Symmetry sectors of the t–J model on the complete graph of five sites

The bonds ⟨ij⟩ are 1–2, 1–3, 1–4, 1–5, 2–3, 2–4, 2–5, 3–4, 3–5, 4–5. N electrons, at most one to a site, hop with amplitude −t and interact by Σ J(Sᵢ·Sⱼ − nᵢnⱼ/4). Enclose the lowest eigenvalue E₀, and find its symmetry, for
  (a) N = 4; t = −1; J = 2
  (b) N = 4; t = 3; J = 2

(a) Label an empty site 0, and order the creation operators by site, ↑ before ↓. A symmetry relabels them, and reordering gives a sign. Take Sᶻ = 0, which every multiplet has. Split the 30 states by their signs under the site swap (1 2)(3 4), the site swap (1 3)(2 4) and ↑ ↔ ↓. In a sector, the amplitudes of a few configurations fix the rest, and each row below gives Hψ at one of them.

Sector (+ + +), on ↑↑↓↓0, ↑↑↓0↓, ↑↓↑↓0, ↑↓↑0↓, ↑↓↓↑0, ↑↓↓0↑: [[−4, 4, 2, 0, 2, 0], [1, −5, 0, 1, 0, 1], [2, 0, −4, 4, 2, 0], [0, 1, 1, −5, 0, 1], [2, 0, 2, 0, −4, 4], [0, 1, 0, 1, 1, −5]]. Its characteristic polynomial is x⁶ + 27x⁵ + 276x⁴ + 1296x³ + 2496x² − 4096 = (x − 1)(x + 4)³(x + 8)². The lowest root is −8.

Sector (+ + −), on ↑↑↓0↓, ↑↓↑0↓, ↑↓↓0↑: [[−5, −1, 1], [−1, −5, 1], [1, 1, −5]]. Each diagonal entry, less the sizes of the rest of its row, gives the start of a Gershgorin disc: −7, −7, −7. So no level is below −7.

Sector (+ − +), on ↑↑↓0↓, ↑↓↑0↓, ↑↓↓0↑: [[−5, 3, 3], [3, −3, 1], [3, 1, −3]]. Its polynomial is x³ + 11x² + 20x − 32 = (x − 1)(x + 4)(x + 8). The lowest root is −8.

Sector (+ − −), on ↑↑↓↓0, ↑↑↓0↓, ↑↓↑0↓, ↑↓↓0↑: [[−4, 4, 0, 0], [1, −5, 1, −1], [0, 1, −3, 1], [0, −1, 1, −3]]. Its polynomial is x⁴ + 15x³ + 76x² + 156x + 112 = (x + 2)²(x + 4)(x + 7). The lowest root is −7.

Sector (− + +), on ↑↑↓0↓, ↑↓↑0↓, ↑↓↓0↑: [[−3, 3, 1], [3, −5, 3], [1, 3, −3]]. Its polynomial is that of (+ − +).

Sector (− + −), on ↑↑↓0↓, ↑↓↑↓0, ↑↓↑0↓, ↑↓↓0↑: [[−3, 0, 1, 1], [0, −4, 4, 0], [1, 1, −5, −1], [1, 0, −1, −3]]. Its polynomial is that of (+ − −).

Sector (− − +), on ↑↑↓0↓, ↑↓↑0↓, ↑↓↓0↑: [[−3, 1, 3], [1, −3, 3], [3, 3, −5]]. Its polynomial is that of (+ − +).

Sector (− − −), on ↑↑↓0↓, ↑↓↑0↓, ↑↓↓↑0, ↑↓↓0↑: [[−3, −1, 0, −1], [−1, −3, 0, −1], [0, 0, −4, 4], [−1, −1, 1, −5]]. Its polynomial is that of (+ − −).

So E₀ = −8, in sectors (+ + +), (+ − +), (− + +) and (− − +). Every level of the other sectors is at least 1.00 higher.

(b) Split the 30 states by their signs under the site swap (1 2)(3 4), the site swap (1 3)(2 4) and ↑ ↔ ↓.

Sector (+ + +), on ↑↑↓↓0, ↑↑↓0↓, ↑↓↑↓0, ↑↓↑0↓, ↑↓↓↑0, ↑↓↓0↑: [[−4, −12, 2, 0, 2, 0], [−3, −1, 0, 5, 0, 5], [2, 0, −4, −12, 2, 0], [0, 5, −3, −1, 0, 5], [2, 0, 2, 0, −4, −12], [0, 5, 0, 5, −3, −1]]. Its polynomial is x⁶ + 15x⁵ − 108x⁴ − 2160x³ − 5184x² = x²(x − 12)(x + 3)(x + 12)². The lowest root is −12.

Sector (+ + −), on ↑↑↓0↓, ↑↓↑0↓, ↑↓↓0↑: [[−1, 3, −3], [3, −1, −3], [−3, −3, −1]]. Gershgorin's discs start at −7, −7, −7. So no level is below −7.

Sector (+ − +), on ↑↑↓0↓, ↑↓↑0↓, ↑↓↓0↑: [[−1, −1, −1], [−1, −7, 5], [−1, 5, −7]]. Its polynomial is x³ + 15x² + 36x = x(x + 3)(x + 12). The lowest root is −12.

Sector (+ − −), on ↑↑↓↓0, ↑↑↓0↓, ↑↓↑0↓, ↑↓↓0↑: [[−4, −12, 0, 0], [−3, −1, −3, 3], [0, −3, −7, −3], [0, 3, −3, −7]]. Its polynomial is x⁴ + 19x³ + 60x² − 500x − 2000 = (x − 5)(x + 4)(x + 10)². The lowest root is −10.

Sector (− + +), on ↑↑↓0↓, ↑↓↑0↓, ↑↓↓0↑: [[−7, −1, 5], [−1, −1, −1], [5, −1, −7]]. Its polynomial is that of (+ − +).

Sector (− + −), on ↑↑↓0↓, ↑↓↑↓0, ↑↓↑0↓, ↑↓↓0↑: [[−7, 0, −3, −3], [0, −4, −12, 0], [−3, −3, −1, 3], [−3, 0, 3, −7]]. Its polynomial is that of (+ − −).

Sector (− − +), on ↑↑↓0↓, ↑↓↑0↓, ↑↓↓0↑: [[−7, 5, −1], [5, −7, −1], [−1, −1, −1]]. Its polynomial is that of (+ − +).

Sector (− − −), on ↑↑↓0↓, ↑↓↑0↓, ↑↓↓↑0, ↑↓↓0↑: [[−7, 3, 0, 3], [3, −7, 0, 3], [0, 0, −4, −12], [3, 3, −3, −1]]. Its polynomial is that of (+ − −).

So E₀ = −12, in sectors (+ + +), (+ − +), (− + +) and (− − +). Every level of the other sectors is at least 2.00 higher.